Bounds on the torsion barrier of H₂AlNH₂

H₂AlNH₂ has the twofold axis z pointing from Al to N, and its two ends twisted by τ from the planar (yz) form. The geometries, and the symmetries whose lowest states are wanted, are (each labelled in its own group):
τ | Al–H | Al–N | N–H′ | ∠HAlN | ∠H′NAl | state | configuration
0° | 1.58 Å | 1.78 Å | 1.02 Å | 118° | 125° | ¹A₁ in C₂v | 6a₁² 7a₁² 3b₂² 2b₁²
45° | 1.59 Å | 1.79 Å | 1.02 Å | 119° | 125° | ¹A in C₂ | 6a² 7a² 4b² 5b²
90° | 1.59 Å | 1.80 Å | 1.02 Å | 121° | 126° | ¹A₁ in C₂v | 6a₁² 7a₁² 2b₂² 3b₂²

At each geometry Ĥ is the Coulomb Hamiltonian of 8 electrons (16 more are frozen) in 8 orbitals: the highest occupied orbitals of restricted Hartree–Fock in cc-pVDZ, and the virtual combinations that complete the STO-3G space by largest overlap, less the highest 2. Its rounded integrals define a finite-basis problem, not the continuum one. Bound the energy differences, in mEh, from k Lanczos steps on each Hartree–Fock (HF) determinant. Bounds are rounded outwards. Widths are taken from the printed bounds; other table entries, intermediate steps and diagnostics use unrounded values.

As exceptions, Ritz differences, bounds on differences and percentages based on them come from bounds that are already rounded. The percentage after “at least” is rounded down.

Count each spectrum from its own HF energy (−298.716 Eh at 0°), so that the first Lanczos element is a₁ = 0. Later diagonal elements are a_k, and off-diagonal ones b_k. β is the second level rounded down, proved by an untimed Cholesky factorization of the whole matrix with its lowest state lifted. Percentages are the largest uncertified weights of excitations.
τ | HF energy | states | second level | β | largest part of b₁² | b₁ | a₂ | b₂
0° | 0 | 492 | 89% 2b₁ → 3b₁ | 335 | 15% 7a₁ 3b₂ → 8a₁ 4b₂ | 177.71 | 1269.67 | 372.94
45° | 8.6986 | 900 | 82% 5b → 6b | 277 | 9.7% 7a 4b → 8a 7b | 178.71 | 1265.03 | 363.97
90° | 17.76255 | 508 | 72% 7a₁ → 8a₁ | 512 | 11% 6a₁ 2b₂ → 8a₁ 4b₂ | 182.81 | 1267.93 | 362.01

The lowest Ritz value U is an upper bound, and Temple's U − σ²/(β − U) a lower one. Lehmann's, the best from the same moments, is the lowest level after adding the diagonal element that makes β an eigenvalue. Take k = 2. At 0°, U = 1269.67/2 − √(1269.67²/4 + 177.71²) ≈ −24.40, with the residual σ = 372.94×24.40/√(177.71² + 24.40²) = 50.73, so Temple gives −24.40 − 50.73²/359.40 ≈ −31.6. Lehmann's extra element is 335 + 372.94²/(1269.67 − 335 + 177.71²/335) = 470.2, which gives −30.9. At 90°, U = 1267.93/2 − √(1267.93²/4 + 182.81²) ≈ −25.83, with the residual σ = 362.01×25.83/√(182.81² + 25.83²) = 50.65, so Temple gives −25.83 − 50.65²/537.83 ≈ −30.6. Lehmann's extra element is 512 + 362.01²/(1267.93 − 512 + 182.81²/512) = 671.6, which gives −30.1.

To enclose the difference between 90° and 0° (uncertified, 16.54), start from that of the HF energies, add a bound on the first one's correlation energy, and subtract the opposite bound on the second's. The correlation energies shown use Lehmann's bound:
k | ms | correlation, 0° | correlation, 90° | Ritz difference (no bound) | Temple | Lehmann | width/difference
1 | 1 | [−94.3, 0] | [−65.3, 0] | 17.8 | [−47.6, 112.1] | [−47.6, 112.1] | 9.7
2 | 2 | [−30.9, −24.4] | [−30.1, −25.8] | 16.4 | [11.5, 23.6] | [12.0, 22.9] | 0.66
3 | 3 | [−26.9, −25.7] | [−27.80, −27.14] | 16.32 | [15.47, 17.83] | [15.66, 17.53] | 0.11
4 | 4 | [−26.40, −26.04] | [−27.55, −27.36] | 16.44 | [16.13, 17.07] | [16.25, 16.81] | 0.034
6 | 5 | [−26.267, −26.218] | [−27.479, −27.462] | 16.52 | [16.479, 16.647] | [16.501, 16.568] | 0.0041
8 | 6 | [−26.254, −26.247] | [−27.475, −27.472] | 16.54 | [16.533, 16.560] | [16.534, 16.545] | 0.00067

Against the uncertified −26.253 and −27.474, the printed upper bounds at k = 4 are off by 0.213 and 0.114, which cancel to 0.099 in their difference. In the enclosure they add, along with Lehmann's 0.147 and 0.076, to 0.55 before its own rounding. The first row to prove that 90° lies above 0° is k = 2. Correlation within this space lowers the difference by at least 6.8%.

τ | largest weights (uncertified) | correlation, k = 8 | above 0° | kJ/mol | CCSD(T), kJ/mol
0° | 98% RHF | [−26.254, −26.247] | 0 | 0 | 0
45° | 98% RHF | [−26.497, −26.487] | [8.448, 8.466] | [22.18, 22.23] | 25.9
90° | 98% RHF | [−27.475, −27.472] | [16.534, 16.545] | [43.41, 43.44] | 55.2

No other symmetry of the same spin in this space falls below these bounds. So in this model any path from 0° through the 90° geometry climbs at least 43.41 kJ/mol; other paths are not bounded. The last column, uncertified, correlates the valence electrons in all of cc-pVDZ. It puts 90° 27% above the middle of its interval, an effect of the small space that the bounds do not cover.